Zero-range trimers of two identical ³⁹K bosons and one ⁴⁰K atom

Two identical ³⁹K bosons and one ⁴⁰K atom are at rest in the continuum, with orbital angular momentum L = 0. Units are such that ħ²/2m = 1 and 39/40. The ³⁹K–⁴⁰K pairs alone have zero-range s-wave forces, which act only while the third particle's wave number q is below Λ = 1. The scattering length is a = −50, −200, −1000, ∞, 5000, 200 or 10. Enclose the trimers' energies E = −B.

Bounds and ranges are rounded outwards (lower ends down, upper ends up), with λ rounded up. Percentage excesses come from the printed bounds.

Counting levels. Below the dimer threshold, the number of levels under −B equals the number of eigenvalues above 1 of the Skorniakov–Ter-Martirosian kernel K(q, q′) on 0 < q < Λ (Birman–Schwinger). With k = ħ²/2m, a pair ij and its spectator l have kinetic energy κp² + νq², where κ = kᵢ + kⱼ and ν = kₗ + kᵢkⱼ/κ, and d(q) is the pair's inverse scattering amplitude. Passing a particle k from a pair κ to a pair κ′ contributes w/(π sin φ) times the Legendre function Q₀(z) = artanh(1/z), where sin φ = k/√(κκ′) and w counts the exchanges:
³⁹K–⁴⁰K has κ = 79/40 and ν = 118/79, so d(q) = √(0.7563q² + (40/79)B) − 1/a;
w = 1 and sin φ ≈ 0.4937 give K ≈ 0.6448 Q₀[((79/40)q² + (79/40)q′² + B)/((39/20)qq′)]/√(d(q) d(q′)).
These decimals are rounded, and everything is calculated from the unrounded κ, ν and sin φ.

Scale invariance. At B = 1/a = 0 and without the cut-off, K multiplies q^(is − 1/2) by 2w sinh(φs)/[s sin 2φ cosh(πs/2)]. At s = 0 and φ ≈ 0.51631 this becomes 2wφ/sin 2φ, which is at most λ = 1.203. It falls to 1 at s₀ ∈ [0.40706, 0.40707], so when every a is infinite there is an Efimov tower, with energy ratios tending to exp(2π/s₀) ≈ 5.1×10⁶. Since Q₀ is positive and falls as B grows, Schur's test rules out levels below −B if d(q) ≥ λq√(ν/κ) for all q < Λ. Take a = 200, where the threshold is at B ≈ 4.938×10⁻⁵. The worst q is Λ, so B ≤ κ(λΛ√(ν/κ) + 1/a)² − νΛ² ≤ 0.689.

Sharper tests. A trace of K² or K⁴ below 1 also excludes levels. For two-sided bounds, K is interpolated at n Gauss points on each of about 10 panels (more at shallower depths). Analyticity bounds the error in the Hilbert–Schmidt norm by a δ ∝ 3⁻ⁿ, and no eigenvalue moves by more. For the lowest level:
test | B ≥ | B ≤ | its excess over the best lower bound | time
Schur's test | – | 0.689 | 3.2×10⁵% | <0.01 s
tr K² < 1 | – | 0.000811 | 280% | 0.05 s
tr K⁴ < 1 | – | 0.000263 | 23% | 0.05 s
n = 7, δ ≈ 0.17 | 6.6×10⁻⁵ | 0.0036 | 1586% | 0.06 s
n = 10, δ ≈ 0.0062 | 0.00019 | 0.00024 | 12% | 0.07 s
n = 14, δ ≈ 7.7×10⁻⁵ | 0.0002133 | 0.0002138 | 0.13% | 0.1 s
n = 19, δ ≈ 3.2×10⁻⁷ | 0.000213521 | 0.000213525 | 0.0019% | 0.2 s
At that level K's largest eigenvalues in size are about 1.000, 0.539, 0.248, 0.112 and 0.051; all but the 1 are slack in the traces. As the depth below threshold shrinks, the three highest eigenvalues rise (uncertified; the trace runs over all, unrounded):
depth | first | second | third | tr K²
0.02 | 0.6288 | 0.1718 | 0.0442 | 0.4270
0.002 | 0.8237 | 0.3386 | 0.1242 | 0.8110
0.0002 | 0.9853 | 0.5218 | 0.2373 | 1.313
2×10⁻⁵ | 1.199 | 0.7155 | 0.3642 | 2.125
2×10⁻⁶ | 1.492 | 0.8365 | 0.4454 | 3.192
2×10⁻⁸ | 1.775 | 0.8933 | 0.4875 | 4.268

The spectrum, with n = 19 (14 for the last column) and up to five levels. Depths are measured from the threshold.
a | threshold B | depths of the levels | any other is shallower than
−50 | 0 | none found | 1×10⁻¹¹
−200 | 0 | none found | 1×10⁻¹¹
−1000 | 0 | none found | 1×10⁻¹¹
∞ | 0 | [8.472×10⁻⁶, 8.474×10⁻⁶] | 1×10⁻¹¹
5000 | 7.900×10⁻⁸ | [1.222×10⁻⁵, 1.223×10⁻⁵]; [8.124×10⁻⁹, 8.125×10⁻⁹] | 1×10⁻¹¹
200 | 4.938×10⁻⁵ | [0.0001641, 0.0001642] | 5×10⁻⁹
10 | 0.01975 | [0.008485, 0.008486] | 2×10⁻⁶